Choosing moments to bound the energy of a C₁₀H₁₀ hydrocarbon with one triangle in the Hubbard model

The molecule is C₁₀H₁₀, with the SMILES C=CC=CC1=CC1=CC=C. Its 10 carbons, numbered in that order, have one π orbital each, and the 10 bonds are 1–2–…–10 and 5–7. The Hamiltonian is H = −Σ tᵢⱼhᵢⱼ + U Σ nᵢ↑nᵢ↓, where hᵢⱼ = Σσ (c†ᵢσ cⱼσ + h.c.) hops along a bond. The hopping tᵢⱼ is 0.9 on 2–3, 4–5, 5–7, 6–7 and 8–9, and 1.1 on the other bonds, with U = 4.

E₀ is the lowest energy of this finite lattice model with 10 π electrons. Which of nine families of constraints raise a lower bound on it most?

Bounds are rounded outwards (lower ones down, upper ones up). Unless stated otherwise, gaps and percentages come from the printed numbers.

The Hückel levels are −2.324, −1.658, −1.383, −0.799, −0.267, 0.545, 1.014, 1.286, 1.713 and 1.875, so 10 free electrons close a shell below a gap of 0.812, at a total of −12.86. With the interaction, the best determinant found, which breaks spin symmetry with |n↑ − n↓| up to 0.84, gives E₀ ≤ −4.4738, and a Lanczos vector of spin 0 over 63,504 determinants gives E₀ ≤ −5.9264. Their difference, 1.4526, serves as the correlation energy.

A ground state makes the matrix ⟨A†B⟩ positive semidefinite for A, B in any list of operators, and has ⟨A†(Σnᵢ − 10)⟩ = 0, so the least ⟨H⟩ under these conditions is a lower bound. The first list has 1, cᵢσ, nᵢ, nᵢ↑nᵢ↓, cᵢ↑cᵢ↓, the spins Sᵢ and their adjoints. Averaging over spin rotations leaves 335 unknown moments, and the bound is −12.6221. No state has the optimal moments found. They make atom 9 empty, single and double with probabilities p₀ = 0.000, p₁ = 1.000 and p₂ = 0.000, for which Cauchy–Schwarz limits √(⟨h₈₉⟩² + ⟨h₉,₁₀⟩²) to √(8p₁)(√p₀ + √p₂) = 0.00, yet they have √(0.830² + 1.801²) = 1.98.

At atom 5 the equations of motion are
  [c₅↑, H] = −0.9c₄↑ − 1.1c₆↑ − 0.9c₇↑ + 4n₅↓c₅↑,
  [n₅↓c₅↑, H] = 4n₅↓c₅↑ − 0.9(n₅↓c₄↑ − S⁻₅c₄↓ + c†₄↓c₅↑c₅↓) − 1.1(n₅↓c₆↑ − S⁻₅c₆↓ + c†₆↓c₅↑c₅↓) − 0.9(n₅↓c₇↑ − S⁻₅c₇↓ + c†₇↓c₅↑c₅↓).
They suggest some of these nine candidates, each taken together with adjoints, spin-rotated images and i ↔ j:
- Hubbard operators: nᵢ↓cᵢ↑ on the 10 atoms
- bond hops: c†ᵢσ cⱼσ′ on the 10 bonds
- spin-dressed electrons: Sᶻᵢcⱼ↑ + S⁻ᵢcⱼ↓ on the 10 bonds
- charge-dressed electrons: nᵢcⱼ↑ on the 10 bonds
- pair-dressed holes: c†ⱼ↓cᵢ↑cᵢ↓ on the 10 bonds
- spin twists: Sᵢ×Sⱼ on the 10 bonds
- distant spin dressings: Sᶻᵢcₖ↑ + S⁻ᵢcₖ↓ on the 9 pairs i, k two bonds apart
- three-site density matrices: ρ ⪰ 0 on the 10 connected triples
- stationarity conditions: ⟨[H, A†B]⟩ = 0, true of any eigenstate, for A and B of the form cᵢ↑ or nᵢ↓cᵢ↑

Each round tries every candidate left. The table gives the share of the remaining gap that it closes, and the best is kept. A row ends when its family is kept. We stop after six rounds. Figures for sets whose bounds aren't printed use unrounded values.

candidate | round 1 | round 2 | round 3 | round 4 | round 5 | round 6
Hubbard operators | 88% | 9% | 25% | 33%
bond hops | 90%
spin-dressed electrons | 0% | 21% | 36%
charge-dressed electrons | 68% | 0.1% | 0% | 5% | 13% | 14%
pair-dressed holes | 60% | 3% | 0% | 8% | 21% | 26%
spin twists | 0% | 1% | 30% | 4% | 1% | 4%
distant spin dressings | 0% | <0.1% | 0% | 10% | 27%
three-site density matrices | 90% | 50%
stationarity conditions | 0% | 0.2% | 13% | 17% | 18% | 16%

round | added | moments | largest block | seconds for the kept set | E₀ ≥ | gap/correlation energy
1 | bond hops | 757 | 40 | 0.8 | −6.5832 | 45%
2 | three-site density matrices | 1381 | 40 | 2.7 | −6.2516 | 22%
3 | spin-dressed electrons | 1631 | 40 | 4.2 | −6.1345 | 14%
4 | Hubbard operators | 1827 | 40 | 4.4 | −6.0648 | 9.5%
5 | distant spin dressings | 2449 | 58 | 9.0 | −6.0273 | 6.9%
6 | pair-dressed holes | 3299 | 78 | 24 | −6.0012 | 5.1%

The spin-dressed electrons work together with the bond hops: they raise the bound by under 0.001 in round 1, but by 0.137 in round 2. Once the bond hops are in, the gain from three-site density matrices falls from 6.015 to 0.3316. Leaving one family out of the final set multiplies its gap by 1.05 (bond hops), 1.37 (three-site density matrices), 2.2 (spin-dressed electrons), 2.2 (Hubbard operators), 1.46 (distant spin dressings) and 1.35 (pair-dressed holes).

Here are some uncertified moments of the optima found, beside the trial state's. Some spin correlations are left out.

moment | round 1 | round 2 | round 6 | trial state
⟨n₁⟩ | 1.009 | 1.010 | 1.000 | 1.000
⟨n₂⟩ | 1.011 | 1.009 | 1.000 | 1.000
⟨n₃⟩ | 1.004 | 1.008 | 0.998 | 0.998
⟨n₄⟩ | 1.015 | 1.016 | 1.002 | 0.999
⟨n₅⟩ | 0.955 | 0.956 | 0.967 | 0.962
⟨n₁↑n₁↓⟩ | 0.086 | 0.088 | 0.081 | 0.083
⟨n₂↑n₂↓⟩ | 0.097 | 0.113 | 0.100 | 0.099
⟨n₃↑n₃↓⟩ | 0.093 | 0.107 | 0.099 | 0.100
⟨n₄↑n₄↓⟩ | 0.101 | 0.112 | 0.103 | 0.102
⟨n₅↑n₅↓⟩ | 0.082 | 0.095 | 0.097 | 0.097
⟨h₁₂⟩ | 1.312 | 1.307 | 1.377 | 1.417
⟨h₂₃⟩ | 0.801 | 0.809 | 0.630 | 0.562
⟨h₃₄⟩ | 1.226 | 1.296 | 1.320 | 1.361
⟨h₄₅⟩ | 0.871 | 0.833 | 0.676 | 0.579
⟨h₅₆⟩ | 1.145 | 1.260 | 1.296 | 1.377
⟨S₁·S₂⟩ | – | −0.491 | −0.547 | −0.569
⟨S₂·S₃⟩ | – | −0.225 | −0.149 | −0.111
⟨S₃·S₄⟩ | – | −0.473 | −0.492 | −0.515
⟨S₄·S₅⟩ | – | −0.236 | −0.161 | −0.112

The mean occupations per one-electron orbital, each rounded on its own, are:

level | round 1 | round 2 | round 6 | trial state
−2.324 | 1.833 | 1.863 | 1.842 | 1.840
−1.658 | 1.819 | 1.835 | 1.807 | 1.802
−1.383 | 1.796 | 1.792 | 1.775 | 1.766
−0.799 | 1.736 | 1.740 | 1.707 | 1.697
−0.267 | 1.520 | 1.536 | 1.547 | 1.593
0.545 | 0.575 | 0.446 | 0.393 | 0.340
1.014 | 0.284 | 0.315 | 0.323 | 0.342
1.286 | 0.181 | 0.206 | 0.226 | 0.235
1.713 | 0.151 | 0.161 | 0.195 | 0.196
1.875 | 0.104 | 0.106 | 0.185 | 0.188

With the multipliers checked in interval arithmetic, the families kept give −6.0012 ≤ E₀ ≤ −5.9264. For other values of U, here is the bracket with the first list and Hubbard operators, and the share of it that one more family closes.

U | 1 | 2 | 8 | 16
E₀ ≤ | −10.528 | −8.607 | −3.410 | −1.782
E₀ ≥ | −10.649 | −8.995 | −4.325 | −2.410
bond hops | 9% | 23% | 21% | 15%
spin-dressed electrons | 65% | 67% | 72% | 76%
charge-dressed electrons | 33% | 29% | 23% | 18%
pair-dressed holes | 19% | 15% | 9% | 5%
spin twists | 0% | 0% | 0% | 0%
distant spin dressings | 40% | 33% | 18% | 9%
three-site density matrices | 36% | 48% | 67% | 76%
stationarity conditions | 0.1% | 0.1% | 0% | 0%